The spectral gap from a supersymmetric partner

(a) On the line let W = 3x³/2 − x/2 and H₋ = −d²/dx² + W² − W′. Its gap Δ is the slowest relaxation rate of the diffusion dX = −2W(X)dt + √2·dB. Bound Δ.
(b) As in (a), with W = 3x³/2 − 3x/2.
(c) As in (a), with W = 3x³/2 − 2x.

Bounds are rounded outwards (lower ones down, upper ones up). Percentages come from the rounded numbers as printed.

(a) With Q = d/dx + W, H₋ = Q†Q annihilates the normalizable exp(−∫W). QQ† has the same spectrum without that zero, so Δ is the lowest level of H = QQ† = −d²/dx² + V, with V = W² + W′. V and its ground state are even, so only x > 0 is written. For x > 0, V = 9x⁶/4 − 3x⁴/2 + 19x²/4 − 1/2.

The Bakry–Émery bound Δ ≥ inf 2W′ says nothing, as 2W′ = 9x² − 1 gets down to about −1.0.

For real w(x), integrating ‖ψ′ + wψ‖² by parts gives H = A†A + U, with A = d/dx + w and U = V + w′ − w² (w(0) = 0 leaves no boundary term). As A†A ≥ 0, Δ ≥ inf U, and a number lies under U if the difference can be written with no negative term.

With w = ax, U = 9x⁶/4 − 3x⁴/2 + (19/4 − a²)x² + a − 1/2, and inf U is largest near a = 2.12. For w = 17x/8,
  w′ = 17/8 and w² = 289x²/64
  U = 9x⁶/4 − 3x⁴/2 + 15x²/64 + 13/8
  U − 323/200 = 9x⁶/4 − 3x⁴/2 + 15x²/64 + 1/100 = (x² − 7/20)²(9x²/4 + 3/40) + 9x²/800 + 13/16000 ≥ 0
so Δ ≥ 323/200 = 1.615.

With w = bx³ + ax, U = (9/4 − b²)x⁶ − (2ab + 3/2)x⁴ + (−a² + 3b + 19/4)x² + a − 1/2, and inf U is largest near a = 2.18 and b = 0.288. For w = x³/3 + 13x/6,
  w′ = x² + 13/6 and w² = x⁶/9 + 13x⁴/9 + 169x²/36
  U = 77x⁶/36 − 53x⁴/18 + 19x²/18 + 5/3
  U − 5/3 = 77x⁶/36 − 53x⁴/18 + 19x²/18 = (77/36)x²(x² − 53/77)² + 13x²/308 ≥ 0
so Δ ≥ 5/3 > 1.666.

No orthogonality is needed for an upper bound on the partner. Take ψ = (1 + 2x²/3)φ with φ = e^(−7x²/4), so that ψ′/φ = −7x³/3 − 13x/6. Averaging over the normalized φ², ⟨xⁿ⁺²⟩/⟨xⁿ⟩ = (n + 1)/7, so ⟨x²⟩ = 1/7, ⟨x⁴⟩ = 3/49, ⟨x⁶⟩ = 15/343, ⟨x⁸⟩ = 15/343 and ⟨x¹⁰⟩ = 135/2401. Then
  norm = ⟨4x⁴/9 + 4x²/3 + 1⟩ = 4/147 + 4/21 + 1 = 179/147
  kinetic = ⟨49x⁶/9 + 91x⁴/9 + 169x²/36⟩ = 5/21 + 13/21 + 169/252 = 55/36
  potential = ⟨x¹⁰ + 7x⁸/3 + 85x⁶/36 + 83x⁴/18 + 49x²/12 − 1/2⟩ = 135/2401 + 5/49 + 425/4116 + 83/294 + 7/12 − 1/2 = 9035/14406
and Δ ≤ (55/36 + 9035/14406)/(179/147) < 1.770.

So 1.666 ≤ Δ ≤ 1.770, a gap of 5.9% of Δ itself. Numerically (uncertified) Δ ≈ 1.7637. On the same scale the lower bounds 1.615 and 1.666 miss it by 8.4% and 5.5%, and the upper by 0.36%.

(b) For x > 0, V = 9x⁶/4 − 9x⁴/2 + 27x²/4 − 3/2.

The Bakry–Émery bound Δ ≥ inf 2W′ says nothing, as 2W′ = 9x² − 3 gets down to about −3.0.

With w = ax, U = 9x⁶/4 − 9x⁴/2 + (27/4 − a²)x² + a − 3/2, and inf U is largest near a = 2.12. For w = 21x/10,
  w′ = 21/10 and w² = 441x²/100
  U = 9x⁶/4 − 9x⁴/2 + 117x²/50 + 3/5
  U − 3/5 = 9x⁶/4 − 9x⁴/2 + 117x²/50 = (9/4)x²(x² − 1)² + 9x²/100 ≥ 0
so Δ ≥ 3/5 = 0.6.

With w = bx² + ax, U = 9x⁶/4 − (b² + 9/2)x⁴ − 2abx³ + (27/4 − a²)x² + 2bx + a − 3/2, and inf U is largest near a = 2.27 and b = −0.324. For w = 9x/4 − 3x²/10,
  w′ = 9/4 − 3x/5 and w² = 9x⁴/100 − 27x³/20 + 81x²/16
  U = 9x⁶/4 − 459x⁴/100 + 27x³/20 + 27x²/16 − 3x/5 + 3/4
  U − 349/500 = (x − 1/6)²[x(x − 5/6)²(9x/4 + 9/2) + (307/200)(x − 979/921)² + 5023/368400] + (1/64)(x − 97/225)² + 97/180000 ≥ 0
so Δ ≥ 349/500 = 0.698.

Take ψ = (1 − x²/4)φ with φ = e^(−7x²/8), so that ψ′/φ = 7x³/16 − 9x/4. Averaging over the normalized φ², ⟨xⁿ⁺²⟩/⟨xⁿ⟩ = 2(n + 1)/7, so ⟨x²⟩ = 2/7, ⟨x⁴⟩ = 12/49, ⟨x⁶⟩ = 120/343, ⟨x⁸⟩ = 240/343 and ⟨x¹⁰⟩ = 4320/2401. Then
  norm = ⟨x⁴/16 − x²/2 + 1⟩ = 3/196 − 1/7 + 1 = 171/196
  kinetic = ⟨49x⁶/256 − 63x⁴/32 + 81x²/16⟩ = 15/224 − 27/56 + 81/56 = 33/32
  potential = ⟨9x¹⁰/64 − 45x⁸/32 + 315x⁶/64 − 255x⁴/32 + 15x²/2 − 3/2⟩ = 1215/4802 − 675/686 + 675/392 − 765/392 + 15/7 − 3/2 = −3051/9604
and Δ ≤ (33/32 − 3051/9604)/(171/196) = 18275/22344 < 0.818.

So 0.698 ≤ Δ ≤ 0.818, a gap of 15% of Δ itself. Numerically (uncertified) Δ ≈ 0.8126. On the same scale the lower bounds 0.600 and 0.698 miss it by 26% and 14%, and the upper by 0.66%.

(c) For x > 0, V = 9x⁶/4 − 6x⁴ + 17x²/2 − 2.

The Bakry–Émery bound Δ ≥ inf 2W′ says nothing, as 2W′ = 9x² − 4 gets down to about −4.0.

With w = ax, U = 9x⁶/4 − 6x⁴ + (17/2 − a²)x² + a − 2, and inf U is largest near a = 2.12. For w = 21x/10,
  w′ = 21/10 and w² = 441x²/100
  U = 9x⁶/4 − 6x⁴ + 409x²/100 + 1/10
  U − 1/10 = 9x⁶/4 − 6x⁴ + 409x²/100 = (9/4)x²(x² − 4/3)² + 9x²/100 ≥ 0
so Δ ≥ 1/10 = 0.1.

With w = bx² + ax, U = 9x⁶/4 − (b² + 6)x⁴ − 2abx³ + (17/2 − a²)x² + 2bx + a − 2, and inf U is largest near a = 2.53 and b = −0.622. For w = 5x/2 − 9x²/16,
  w′ = 5/2 − 9x/8 and w² = 81x⁴/256 − 45x³/16 + 25x²/4
  U = 9x⁶/4 − 1617x⁴/256 + 45x³/16 + 9x²/4 − 9x/8 + 1/2
  U − 23/64 = (x − 1)²[(x − 1/4)²(9x²/4 + 9x/2 + 9/4) + 9x³/8 + 9x²/32] + 3x⁴/256 ≥ 0
so Δ ≥ 23/64 > 0.359.

The state ψ = e^(−ax²/2) has ⟨xⁿ⁺²⟩/⟨xⁿ⟩ = (n + 1)/(2a), and kinetic energy a/2. So ⟨H⟩ = a/2 + 135/(32a³) − 9/(2a²) + 17/(4a) − 2, which has a minimum near a = 2.33, and a = 9/4 gives Δ ≤ 9/8 + 10/27 − 8/9 + 17/9 − 2 = 107/216 < 0.496.

So 0.359 ≤ Δ ≤ 0.496, a gap of 28% of Δ itself. Numerically (uncertified) Δ ≈ 0.4862. On the same scale the lower bounds 0.100 and 0.359 miss it by 79% and 26%, and the upper by 2.0%.